Three bosons in a box, in one dimension

Three bosons (ħ = m = 1) move in the continuum between hard walls at x = ±4. They have the softened dipolar repulsion w(r) = 2/(r² + 0.5625)^(3/2). E is the lowest level, and E′ the second level.

Bounds, including those on w, one-particle levels and Onsager's cost, are rounded outwards (lower ones down, upper ones up). Gaps come from the printed numbers.

The lowest one-particle levels are:
orbital | free wavenumber | energy | certified at least
1 | (1/8)π | 0.077 | 0.077
2 | (1/4)π | 0.308 | 0.308
3 | (3/8)π | 0.694 | 0.693
4 | (1/2)π | 1.234 | 1.233
Dropping w gives E ≥ 3 × 0.077 = 0.231, and w ≥ w(8) ≥ 0.003 for each of three pairs raises that to 0.240.

Onsager: w is positive definite, so the three particles with countercharges 0.4, 0.6 and 0.4 at −2.5, 0 and 2.5 have energy ≥ 0, self-terms included. In place of their repulsion, v gains 0.4w(|x + 2.5|) + 0.6w(|x|) + 0.4w(|x − 2.5|), at a cost of ½(3 + 0.4² + 0.6² + 0.4²)w(0) + 0.48w(2.5) + 0.16w(5) ≤ 8.780. The new levels give E ≥ 3 × 1.322 − 8.780 = −4.814, worse than dropping w.

A preliminary trial state gives E ≤ 1.6. Bazley's inequality w ≥ P[P(w + c)⁻¹P]⁻¹P − c holds for any projection P and shift c > 0. If P keeps the orbital products with energy under the cutoff 1.6 + 3c, all others stay at or above 1.6, and a finite matrix gives the bound. Projected singly, the pairs in the orbitals (1,1,1), even or odd under exchange, would trade means for harmonic means:
pair | number | ⟨w⟩ | 1/⟨1/(w + 0.3)⟩ − 0.3
(1,1) even | 3 | 1.224 | 0.400
First order is about 0.231 + 3 × 1.224 ≈ 3.903. The cutoff 2.5 keeps 17 states and gives 1.541. The best trial state's main configurations in the first eight orbitals have these uncertified weights.
orbitals | energy | in that matrix's lowest state | in the best trial state
(1,1,1) | 3 × 0.077 = 0.231 | 0.3615 | 0.2828
(1,2,2) | 0.077 + 2 × 0.308 = 0.693 | 0.2550 | 0.2334
(1,1,3) | 2 × 0.077 + 0.693 = 0.847 | 0.2362 | 0.2159
(3,3,3) | 3 × 0.693 = 2.079 | 0.0424 | 0.0643
(2,3,4) | 0.308 + 0.693 + 1.233 = 2.234 | 0.0329 | 0.0485
(1,2,4) | 0.077 + 0.308 + 1.233 = 1.618 | 0.0330 | 0.0440
(2,2,3) | 2 × 0.308 + 0.693 = 1.309 | 0.0260 | 0.0311
all others | – | 0.0130 | 0.0800

Rayleigh–Ritz gives upper bounds, and gaps are relative to w's effect, 1.36.
c | cutoff | states | lower | upper | gap | time
0.3 | 2.5 | 17 | 1.54 | 1.83 | 21% | 40 ms
1 | 4.6 | 45 | 1.5881 | 1.5951 | 0.51% | 60 ms
3 | 10.6 | 151 | 1.59251 | 1.59271 | 0.015% | 70 ms
7 | 22.6 | 460 | 1.5926402 | 1.5926436 | 0.00025% | 0.18 s
At the fixed cutoff 10.6, c = 0.15 gives 1.59183, c = 1.5 gives 1.59240, c = 3 gives 1.59251 and c = 3.3 gives only the omitted states' 10.6 − 3 × 3.3 = 0.7. Altogether 1.5926402 ≤ E ≤ 1.5926436.

The same method encloses the other states.
state | bound without w | main orbitals and weight | lower | upper | minus E
second level | 0.462 | (2,2,2), 39% | 2.227455 | 2.227473 | [0.6348114, 0.6348328]
third level | 0.693 | (1,2,4), 26% | 2.6506035 | 2.6506047 | [1.0579599, 1.0579645]

Other repulsions give:
w | E | E′ − E
0.2/(r² + 0.5625)^(3/2) | [0.53526, 0.53531] | [0.29709, 0.29719]
0.5/(r² + 0.5625)^(3/2) | [0.84461, 0.84471] | [0.37605, 0.37628]
1/(r² + 0.5625)^(3/2) | [1.18506, 1.18516] | [0.48169, 0.48195]
3/(r² + 0.5625)^(3/2) | [1.86202, 1.86205] | [0.73054, 0.73060]